28 spin-polarized electrons on Haldane's sphere at 2l = 35 with V₁ and V₃ repulsion

N = 28 spin-polarized electrons share the 36 orbitals of one Landau level on a sphere, a finite shell with l = 35/2. That is the value 2l = (5/4) N of the conjugate Laughlin ν = 4/5 state. With n_m the number of pairs of angular momentum 2l − m (m odd), and Haldane's pseudopotentials V_m as coefficients,
H = n₁ + 0.25 n₃.
Bound the ground-state energy E.

Bounds are rounded outwards (lower ones down, upper ones up), and the certificate's constant down. Gaps come from the printed numbers.

The 18 numbers n_m ≥ 0 sum to 378. Spread evenly over the pair states they give 51.15, the mean energy of all 3.0×10⁷ states. The occupations 111100011111111111111000011111111110 of the L_z orbitals give E ≤ 48.49. An unrestricted determinant (0.8 s) gives E ≤ 47.77. Gaps to the best upper bound are given as shares of the 3.38 gained below that mean.

Minimizing ⟨H⟩ over mean n_m, under conditions that every state obeys, bounds E from below. The rank-k density multipole has the square G_k = 28 + 2 Σ R_k(m) n_m ≥ 0, where the 6j symbol in R_k(m) = 36(−1)^m{35/2 35/2 35−m; 35/2 35/2 k} makes it a polynomial in x = (35 − m)(36 − m)/647.5 − 1: R₁ = x, R₂ = (3885 x² + 6 x − 1295)/2584. The eight holes form h_m = n_m − (5/9) w_m ≥ 0 pairs in a channel of w_m states, so n₁ ≥ 115/3, n₃ ≥ 325/9, n₅ ≥ 305/9 and so on.
The G_k with k ≤ 2 leave the bound at the trivial 0.
With G₁, …, G₃ alone, the minimum 15.51 has n₃ ≈ 62.08, n₅ ≈ 131.89, n₁₉ ≈ 142.40 and n₂₁ ≈ 41.63, where R₃ ≈ −0.317, −0.450, 0.385, 0.246 and G₁ = G₂ = G₃ = 0. Dually, with rounded multipliers, every V_m ≥ 0.0825 + 0.3586 R₁ + 0.4392 R₂ + 0.3221 R₃, and Σ R_k n_m ≥ −14, so E ≥ 378·0.0825 − 14·1.1199 ≥ 15.50.
With G₁, …, G₄ alone, the minimum 32.37 has n₃ ≈ 129.50, n₅ ≈ 17.42, n₁₃ ≈ 33.18, n₁₅ ≈ 157.02 and n₃₅ ≈ 40.88, where R₄ ≈ −0.434, −0.194, 0.213, −0.015, 1.000 and G₁ = G₂ = G₃ = G₄ = 0. Dually, again with rounded multipliers, every V_m ≥ 0.1442 + 0.4441 R₁ + 0.5071 R₂ + 0.4187 R₃ + 0.2115 R₄, so E ≥ 378·0.1442 − 14·1.5814 ≥ 32.36.
With G₁, …, G₅ alone, the minimum 41.75 has n₁ ≈ 41.76, n₅ ≈ 120.49, n₁₃ ≈ 82.24, n₁₅ ≈ 59.71, n₂₅ ≈ 50.93 and n₂₇ ≈ 22.87, where R₅ ≈ −0.309, 0.202, −0.321, −0.328, 0.352, 0.117 and G₁ = G₂ = G₃ = G₄ = G₅ = 0.
With G₁, …, G₈ alone, the minimum 42.01 has n₁ ≈ 39.53, n₃ ≈ 9.93, n₅ ≈ 108.25, n₁₃ ≈ 129.52, n₂₃ ≈ 71.85, n₂₅ ≈ 6.74 and n₃₅ ≈ 12.17, where R₈ ≈ −0.414, 0.335, −0.176, −0.050, 0.187, −0.157, 1.000 and G₁ = G₂ = G₃ = G₄ = G₅ = G₈ = 0.
Each row gives the bound, and the multipole that its minimum violates most, both from unrounded n_m.
conditions | E ≥ | gap | worst multipole | time
G_k, k ≤ 2 | 0.00 | 1413% | G₃ = −363 | <1 ms
G_k, k ≤ 3 | 15.51 | 954% | G₄ = −224 | 2 ms
G_k, k ≤ 4 | 32.37 | 456% | G₅ = −238 | 2 ms
G_k, k ≤ 5 | 41.75 | 178% | G₈ = −125 | 4 ms
G_k, k ≤ 6 | 41.75 | 178% | G₈ = −125 | 5 ms
G_k, k ≤ 8 | 42.01 | 170% | G₉ = −194 | 6 ms
G_k, k ≤ 10 | 43.35 | 131% | G₁₁ = −59 | 9 ms
G_k, k ≤ 12 | 43.55 | 125% | G₁₅ = −75 | 10 ms
G_k, k ≤ 16 | 43.70 | 120% | G₁₇ = −62 | 20 ms
G_k, k ≤ 20 | 44.01 | 111% | G₂₅ = −15 | 50 ms
G_k, k ≤ 28 | 44.05 | 110% | G₃₄ = −5.1 | 70 ms
G_k, k ≤ 35 | 44.08 | 109% | all ≥ 0 | 0.1 s
all G_k, holes | 47.36 | 12% | all ≥ 0 | 0.5 s

A rounded certificate for the full linear program subtracts
h₁ + 0.25 h₃
from H, leaving the constant 47.36111 and pair energies ≥ 0.00000. So E ≥ 0 + 47.36111 ≥ 47.36. The best trial state's excess of 0.41 over that sits, by unrounded values, in h₃ (77%) and h₁ (23%).

For cubic O, O†O + OO† has no three-body part, so it constrains the n_m too. Its positivity for O = a†a†a† (T1: 48 blocks up to 6×6, 0.1 s) leaves the bound as it is. Adding O = a†a†a (T2: 52 blocks up to 18×18, 0.3 s) leaves the bound as it is. In all, 47.36 ≤ E ≤ 47.77.

The mean n_m for m ≤ 19 at each optimum, and the structure factor from all the unrounded n_m (uncertified):
m | x | spread evenly | linear program | best trial
1 | 0.84 | 41.40 | 38.33 | 38.43
3 | 0.63 | 39.00 | 36.11 | 37.35
5 | 0.44 | 36.60 | 45.31 | 37.76
7 | 0.25 | 34.20 | 31.67 | 36.61
9 | 0.08 | 31.80 | 29.44 | 33.11
11 | −0.07 | 29.40 | 27.22 | 29.27
13 | −0.22 | 27.00 | 25.00 | 26.22
15 | −0.35 | 24.60 | 32.86 | 23.84
17 | −0.47 | 22.20 | 22.10 | 21.75
19 | −0.58 | 19.80 | 18.33 | 19.80
G_k/28 for k = 1, …, 12, linear program: 0, 0.17, 0, 0.32, 0, 0.92, 0.34, 0.04, 0, 0.41, 0.18, 0.46.
Best trial: 0.02, 0.05, 0.08, 0.26, 0.55, 0.24, 0.26, 0.26, 0.28, 0.31, 0.28, 0.29.

Adding ⟨H⟩ ≤ 47.77 and extremizing each quantity proves that every ground state has 38.33 ≤ ⟨n₁⟩ ≤ 38.75, 36.11 ≤ ⟨n₃⟩ ≤ 37.75, 0.64 ≤ ⟨G₅⟩ ≤ 22.66 and G₁ ≤ 6.90. As L(L + 1) = 323.75 G₁, its angular momentum is L ≤ 46, out of a possible 112.